Temple's bound by hand for the lowest Pᵉ level of charges −3, −2, +6 with masses 2, 3, ∞

Particles 1, 2 and 3 have charges −3, −2, +6 and masses 2, 3, ∞, and move in continuous space. With ħ = 1,
H = p₁²/4 + p₂²/6 − 18/r₁ − 12/r₂ + 6/r₁₂,
where r₁ and r₂ are measured from particle 3.
The Pᵉ sector has L = 1 and even parity. It has no s orbitals, so its continuum starts at E∞ = −81, the 2p energy of the pair (1, 3). Enclose its lowest level E₁ with a single exponential, relative to the binding energy B = E∞ − E₁.

Bounds are rounded outwards (lower ones down, upper ones up). Gaps and the final percentages come from the printed numbers.

The next level. Removing the positive term 6/r₁₂ lowers the first levels to −135 (2p2p), −105 (2p3p), −94.5 (2p4p) and −90 (3p2p). On 2p2p, 2p3p and 2p4p, r₁₂ has the matrix D ≈ [0.20052, −0.038116, −0.014769; −0.038116, 0.37856, −0.096609; −0.014769, −0.096609, 0.65742], and by Cauchy–Schwarz 1/r₁₂ is at least the operator that is D⁻¹ on them and 0 elsewhere (Bazley's projection). Adding 6D⁻¹ to their energies gives [−104.35, 3.39, 1.19; 3.39, −88.16, 2.55; 1.19, 2.55, −84.97], with eigenvalues −105.05, −89.22 and −83.20. 3p2p and the higher states stay put, so, rounding down, E₂ ≥ −90. With no level in between, (H − E₁)(H + 90) ≥ 0, which is Temple's E₁ ≥ ⟨H⟩ − σ²/(−90 − ⟨H⟩) for a state with ⟨H⟩ < −90 and variance σ².

An uncorrelated function. Take φ = A exp(−17r₁ − 14r₂), with wⱼ = xⱼ + iyⱼ, A = w₁z₂ − z₁w₂ and θᵢ the angle at particle i:
Hφ/φ = −1259/12 − 1/r₁ − 8/(3r₂) + 6/r₁₂.
Here ⟨1/r₁⟩ = 8.5, ⟨1/r₂⟩ = 7 and ⟨1/r₁₂⟩ ≈ 5.0248, so ⟨H⟩ ≈ −104.917 − 8.500 − 18.667 + 30.149 = −101.935, which rounds up to −101.93. Also ⟨1/r₁₂²⟩ ≈ 31.310, ⟨1/r₁²⟩ = 289/3, ⟨1/(r₁r₁₂)⟩ ≈ 46.578, ⟨1/r₂²⟩ = 196/3 and ⟨1/(r₂r₁₂)⟩ ≈ 39.869. The covariances of 1/r₁, 1/r₂ and 1/r₁₂ are
[24.08, 0, 3.867; 0, 16.33, 4.695; 3.867, 4.695, 6.061].
Weighted by the coefficients in Hφ/φ, the diagonal gives 24.1 + 116.1 + 218.2 and the cross terms −196.6, so σ² ≈ 161.8. Subtracting 161.8/11.93 gives −115.5 ≤ E₁ ≤ −101.93.

A correlated function. Take φ = A exp(−17.5r₁ − 17r₂ + 1.95r₁₂):
Hφ/φ ≈ −126.314 − 0.5/r₁ − 2/(3r₂) + 2.75/r₁₂ + 17.0625 cos θ₁ + 11.05 cos θ₂.
Here ⟨1/r₁⟩ ≈ 8.090, ⟨1/r₂⟩ ≈ 7.821, ⟨1/r₁₂⟩ ≈ 4.948, ⟨cos θ₁⟩ ≈ 0.6769 and ⟨cos θ₂⟩ ≈ 0.6968, so ⟨H⟩ ≈ −126.314 − 4.045 − 5.214 + 13.607 + 11.550 + 7.700 = −102.716, which rounds up to −102.71. The covariances of 1/r₁, 1/r₂, 1/r₁₂, cos θ₁ and cos θ₂ are
[22.72, −0.5209, 4.541, −0.6947, 0.5342; −0.5209, 21.25, 4.674, 0.5342, −0.6658; 4.541, 4.674, 5.661, −0.2142, −0.2205; −0.6947, 0.5342, −0.2142, 0.09641, −0.02520; 0.5342, −0.6658, −0.2205, −0.02520, 0.08999].
Weighted by the coefficients in Hφ/φ, the diagonal gives 5.7 + 9.4 + 42.8 + 28.1 + 11.0 and the cross terms −69.4, so σ² ≈ 27.6. Subtracting 27.6/12.71 gives −104.89 ≤ E₁ ≤ −102.71.

For scale, a separate calculation with 126 Hylleraas terms gives −103.076813 ≤ E₁ ≤ −103.076717, whose upper end gives B ≈ 22.1. These are several choices of exp(−αr₁ − βr₂ + γr₁₂), some tuned on a coarse grid:
choice | α, β, γ | E₁ ≤ | σ² | E₁ ≥ | gap/B
hydrogenic | 18, 18, 0 | −99.56 | 299 | −130.9 | 1.4
tuned for ⟨H⟩ at γ = 0 | 16.5, 14.5, 0 | −102.04 | 165 | −115.8 | 0.62
tuned for Temple at γ = 0 | 17, 14, 0 | −101.93 | 161.8 | −115.5 | 0.61
tuned for ⟨H⟩ | 17.5, 16, 1.8 | −102.82 | 32.2 | −105.34 | 0.11
tuned for Temple | 17.5, 17, 1.95 | −102.71 | 27.6 | −104.89 | 0.099
exact cusps | 18, 18, 3.6 | −101.96 | 98.1 | −110.17 | 0.37

One more term, ψ = (1 + t f) A exp(−17.5r₁ − 17r₂ + 1.95r₁₂), with t chosen for the lower bound:
f | t | E₁ ≤ | σ² | E₁ ≥ | gap/B
r₁₂² | −0.54 | −102.66 | 26.6 | −104.77 | 0.095
r₁r₂ cos θ₃ | 2.1 | −102.76 | 23.1 | −104.58 | 0.082
(r₁ − r₂)² | 2.3 | −102.86 | 17.0 | −104.19 | 0.060
r₁r₂ | −1.8 | −102.64 | 25.43 | −104.66 | 0.091
r₂² | 1.8 | −102.8419 | 25.54 | −104.84 | 0.090
The table leaves out f = r₁₂, r₁, r₂ and (r₁₂ − r₂), each of which removes under 3% of the lower bound's error. For f = (r₁ − r₂)², in Lehmann's form, E₁ ≥ −90 + ‖(H + 90)ψ‖²/⟨ψ|H + 90|ψ⟩ ≈ −90 − (189.34 − 2.6510t + 1.6243t²)/(12.717 + 0.37427t − 0.0095711t²), which at t = 2.3 is at least −104.19.

Measured from −103.076717, that function's upper bound is 0.98% of B higher and its lower bound 5.0% lower, against 140% without repulsion. Bazley's small matrix itself gives E₁ ≥ −105.1, which is 9.2% lower.